Ground-state bootstrap of a soft mode with three components

On the whole of ℝ³, with ħ = 1, H = ½(p_x² + p_y² + p_z²) + V and
  V = 2(x² + y² + z²) + 0.1(x² + y² + z²)² + (x²y² + x²z² + y²z²) + 0.5(x² + y² + z²)³ − 0.25(x + y + z) + 2(xy + yz + xz).
Bound the ground energy E₀ on both sides.

Bounds, including derived ones, are rounded outwards (lower ones down, upper ones up). Widths and growth factors come from the printed numbers, and keep two significant digits.

Expanded, V = 0.5x⁶ + 1.5x⁴y² + 1.5x⁴z² + 1.5x²y⁴ + 3x²y²z² + 1.5x²z⁴ + 0.5y⁶ + 1.5y⁴z² + 1.5y²z⁴ + 0.5z⁶ + 0.1x⁴ + 1.2x²y² + 1.2x²z² + 0.1y⁴ + 1.2y²z² + 0.1z⁴ + 2x² + 2xy + 2xz + 2y² + 2yz + 2z² − 0.25x − 0.25y − 0.25z. The ground state is invariant under (y, z) → (z, y) and (x, y) → (y, x). The partial derivatives of V are
  V_x = 3x⁵ + 6x³y² + 6x³z² + 3xy⁴ + 6xy²z² + 3xz⁴ + 0.4x³ + 2.4xy² + 2.4xz² + 4x + 2y + 2z − 0.25
  V_y = 3x⁴y + 6x²y³ + 6x²yz² + 3y⁵ + 6y³z² + 3yz⁴ + 2.4x²y + 0.4y³ + 2.4yz² + 2x + 4y + 2z − 0.25
  V_z = 3x⁴z + 6x²y²z + 6x²z³ + 3y⁴z + 6y²z³ + 3z⁵ + 2.4x²z + 2.4y²z + 0.4z³ + 2x + 2y + 4z − 0.25
Stationarity, ⟨[H, O]⟩ = 0, gives
  O = xp_x: ⟨p_x²⟩ = 3⟨x⁶⟩ + 6⟨x⁴y²⟩ + 6⟨x⁴z²⟩ + 3⟨x²y⁴⟩ + 6⟨x²y²z²⟩ + 3⟨x²z⁴⟩ + 0.4⟨x⁴⟩ + 2.4⟨x²y²⟩ + 2.4⟨x²z²⟩ + 4⟨x²⟩ + 2⟨xy⟩ + 2⟨xz⟩ − 0.25⟨x⟩
  O = p_x: 3⟨x⁵⟩ + 6⟨x³y²⟩ + 6⟨x³z²⟩ + 3⟨xy⁴⟩ + 6⟨xy²z²⟩ + 3⟨xz⁴⟩ + 0.4⟨x³⟩ + 2.4⟨xy²⟩ + 2.4⟨xz²⟩ + 4⟨x⟩ + 2⟨y⟩ + 2⟨z⟩ − 0.25 = 0
So E₀ = ⟨ε⟩, with ε = 2x⁶ + 6x⁴y² + 6x⁴z² + 6x²y⁴ + 12x²y²z² + 6x²z⁴ + 2y⁶ + 6y⁴z² + 6y²z⁴ + 2z⁶ + 0.3x⁴ + 3.6x²y² + 3.6x²z² + 0.3y⁴ + 3.6y²z² + 0.3z⁴ + 4x² + 4xy + 4xz + 4y² + 4yz + 4z² − 0.375x − 0.375y − 0.375z.

Every state has ⟨O†O⟩ ≥ 0, and the ground state also has ⟨O†[H, O]⟩ ≥ 0, as O cannot lower its energy.

Give weight 1 to x, y and z and weight 3 to each momentum. Both conditions, for all O up to a total weight, and stationarity, for products of two such O, form a semidefinite program in the moments. Its least and greatest ⟨H⟩ bound E₀, and its duals are checked exactly. The width between the bounds is relative to the zero-point energy, E₀ − min V ≈ 3.53.

constraints | free moments | lower | upper | width | seconds
⟨V⟩ with position moments only | 22 | −0.0118 | none | — | 0.03
weight 3, without ⟨O†[H, O]⟩ ≥ 0 | 21 | 3.461 | none | — | 0.05
weight 3 (23 operators) | 28 | 3.461 | 3.84 | 0.11 | 0.1
weight 4 (47 operators) | 62 | 3.502 | 3.5256 | 0.0067 | 0.9
weight 5 (86 operators) | 114 | 3.51711 | 3.51801 | 2.5×10⁻⁴ | 5
weight 6 (150 operators) | 183 | 3.5174611 | 3.517482 | 5.9×10⁻⁶ | 35

Trial states give E₀ ≤ 3.589 (Hartree product) and E₀ ≤ 3.5174687 (24 oscillator states a variable). The bootstrap's upper bound passes the first at weight 4.

With constraints left out at weight 4, each bound's distance from the opposite end of the best interval, [3.5174611, 3.5174687], grows by the factor in brackets:

restriction | lower | upper
momenta appear in no product | 3.462 (×3.6) | 3.82 (×37)
no O above weight 3 mixes variables | 3.462 (×3.6) | 3.83 (×38)
no O above weight 3 mixes three variables | 3.502 (×1.0) | 3.531 (×1.7)
⟨O†O⟩ only without momenta | 1.95 (×100) | 4.06 (×67)
⟨O†O⟩ only to weight 3 | 3.461 (×3.7) | 3.83 (×38)

The same constraints bound other means. The further columns are uncertified.

mean of | certified at weight 4 | a loose optimum at weight 3, without ⟨O†[H, O]⟩ ≥ 0 | Hartree product state
x | [0.0210, 0.0225] | 0.022 | 0.021
x² | [0.1815, 0.1853] | 0.19 | 0.18
xy | [−0.0185, −0.0165] | −0.018 | 0.00044
x⁴ | [0.0949, 0.1006] | 0.11 | 0.089
p_x² | [1.401, 1.413] | 1.37 | 1.42

The covariance of x and y is in [−0.0191, −0.0169], so they are anticorrelated. O = y − z − 0.01xy + 0.01xz − 0.05x²y + 0.05x²z has zero mean, ⟨O[H, O]⟩ ≤ 0.9821 and ⟨O²⟩ ≥ 0.3894, so E₁ − E₀ ≤ 2.523 (diagonalization gives 2.461). The variance of x is at least 0.18, so the dipole sum rule makes its polarizability at least 4 × 0.18² ≥ 0.129.